Dicke model of 10 + 4 qubits with a diamagnetic term

Qubits with Pauli matrices X, Y, Z form groups of N = 10 and 4, and Σₛ sums over group s. They couple to an untruncated mode through q = a + a† and yₛ = ΣₛXᵢ/√Nₛ. In units of a's quantum,
H = a†a + 0.25Σ₁Zᵢ + 2Σ₂Zᵢ + 0.25q² + 0.6qy₁ + 0.25qy₂.
Enclose the ground energy E over all spin sectors, and ⟨q²⟩.

Bounds are rounded outwards (lower ones down, upper ones up), and product states' energies are rounded up. Gaps come from the printed numbers.

With |A|² = A†A, a†a = |a − a†|²/4 + q²/4 − 1/2, so the commuting coordinates x = (q, y₁, y₂) have the potential xᵀKx/4, with K = [2, 1.2, 0.5; 1.2, 0, 0; 0.5, 0, 0]. The qubits' splittings are Δ = 0.5, 4. If each group were an oscillator (Holstein–Primakoff), the squared frequencies would be the eigenvalues of diag(1, 0.5, 4)(K + diag(0, 0.5, 4)), so z³ − 18.25z² + 34.78z + 3.77 = 0 and z ≈ −0.103, 2.28, 16.1. A negative root means that ⟨X⟩ = 0 is unstable at large N, so there is no estimate. A product state with ⟨X⟩ = 0.74, 0.09, and each mode in its best Gaussian state, gives E ≤ −10.491. Ritz's method on 1705 permutation-symmetric states about ⟨X⟩ = 0 gives E ≤ −10.607, a gain of C ≈ 0.116.

From below, subtract |A|²/4 for one operator A on each mode and each qubit, as if the ground state were a Gaussian in x.
For a: A = (a − a†) + 1.35q + 0.805y₁ + 0.094y₂. Its commutator leaves (1.35 − 1)/2 = 0.175.
For a qubit of group 1: A = −icY + 0.867(X − y₁/√10) + (0.376q + 0.318y₁ − 0.009y₂)/√10. Its own X has the weight 0.867 + (0.318 − 0.867)/10 = 0.8121, so c = 0.5/0.8121 ≈ 0.61569 makes the commutator supply 0.25Z. In the sum over the group, Σ(X − y/√N)² = N − y² and its cross terms cancel, so the group costs 10(c² + 0.867²)/4 ≤ 2.827.
For a qubit of group 2: A = −icY + 2.006(X − y₂/√4) + (0.188q − 0.037y₁ + 2.003y₂)/√4. Its own X has the weight 2.006 + (2.003 − 2.006)/4 = 2.00525, so c = 4/2.00525 ≈ 1.9948, and the cost is 4(c² + 2.006²)/4 ≤ 8.004.
Let W's rows be the linear forms in x that end each A. What is left of K is
K + diag(0, 0.867², 2.006²) − WᵀW = [0.00078, 0.000638, −0.00008; 0.000638, 0.001171, 0.001303; −0.00008, 0.001303, 0.00311].
That is positive semidefinite, with the nonzero pivots 7.8e-4, 6.5e-4, 2.2e-4, so E ≥ 0.175 − 2.827 − 8.004 = −10.656.

With more digits, and with parts of W left out:
restriction | lower bound | gap/C | time
no x in the mode's A (adiabatic) | −11.199 | 5.1 | 10 ms
W diagonal | −11.659 | 9.1 | 10 ms
no q in the qubits' A | −10.706 | 0.85 | 10 ms
no y in the mode's A | −11.096 | 4.2 | 10 ms
no restriction | −10.653 | 0.40 | 20 ms

Re-optimized squares give H + 0.05q² ≥ −10.54 and H − 0.05q² ≥ −10.806. Subtracting E ≤ −10.607 and dividing shows 1.34 ≤ ⟨q²⟩ ≤ 3.98 in the ground state, where a's vacuum has 1.

With one thing changed, and C taken afresh in each row:
change | product state's ⟨X⟩ | its energy | oscillator estimate | E | gap/C
mode–qubit couplings × 0.25 | 0, 0 | −10.2928932 | −10.3019640 | [−10.3019427, −10.3019399] | 3.1e-4
× 0.5 | 0, 0 | −10.292893 | −10.332920 | [−10.332388, −10.332308] | 0.0020
× 0.75 | 0, 0 | −10.2928 | −10.4114 | [−10.4022, −10.4004] | 0.017
× 1.5 | 0.958, 0.264 | −12.502 | unstable | [−12.598, −12.537] | 1.7
× 2 | 0.988, 0.466 | −16.141 | unstable | [−16.214, −16.171] | 1.4
each N × 4 | 0.74, 0.09 | −42.588 | unstable | [−42.747, −42.664] | 1.1
each N × 20 | 0.74, 0.09 | −213.771 | unstable | [−213.929, −213.845] | 1.1